Pairing the squares of a quadratic Hamiltonian

A particle in the plane has coordinates x, y and momenta p, q, with [x, p] = [y, q] = i. Find the lowest energy E₀ of H = (p − y)² + (2x + q)² + x² + (y − x)².

E₀ is rounded down, and the product state's energy is rounded up. Percentages come from the rounded numbers as printed.

Number the squared operators in order, with [Lⱼ, Lₖ] = icⱼₖ. Then Lⱼ² + Lₖ² ≥ |cⱼₖ|, the difference being (Lⱼ ± iLₖ)†(Lⱼ ± iLₖ). The pairings give
  c₁₂ = −2 − 1 = −3 and c₃₄ = 0: H ≥ 3
  c₁₃ = −1 and c₄₂ = 1: H ≥ 2
  c₁₄ = 1 and c₂₃ = 0: H ≥ 1

Rotating L₂, L₃ and L₄ keeps H, and turns the first pairing's bound into n·(e ± b) for any unit vector n, where e and b are the two columns above. A rotation of all four makes two pairs that commute with each other, so the best n is sharp. Here e + b = (−3, 0, 1) and e − b = (−3, −2, 1), with squared lengths 10 and 14. So E₀ = √14 > 3.741.

With symmetrized products, H = 6x² − 2xy + 4xq + 2y² − 2yp + p² + q². The best centred product state has √(6·1) + √(2·1) = √2 + √6 < 3.864, which is 3.3% too high, while the best plain pairing, 3, is 20% too low.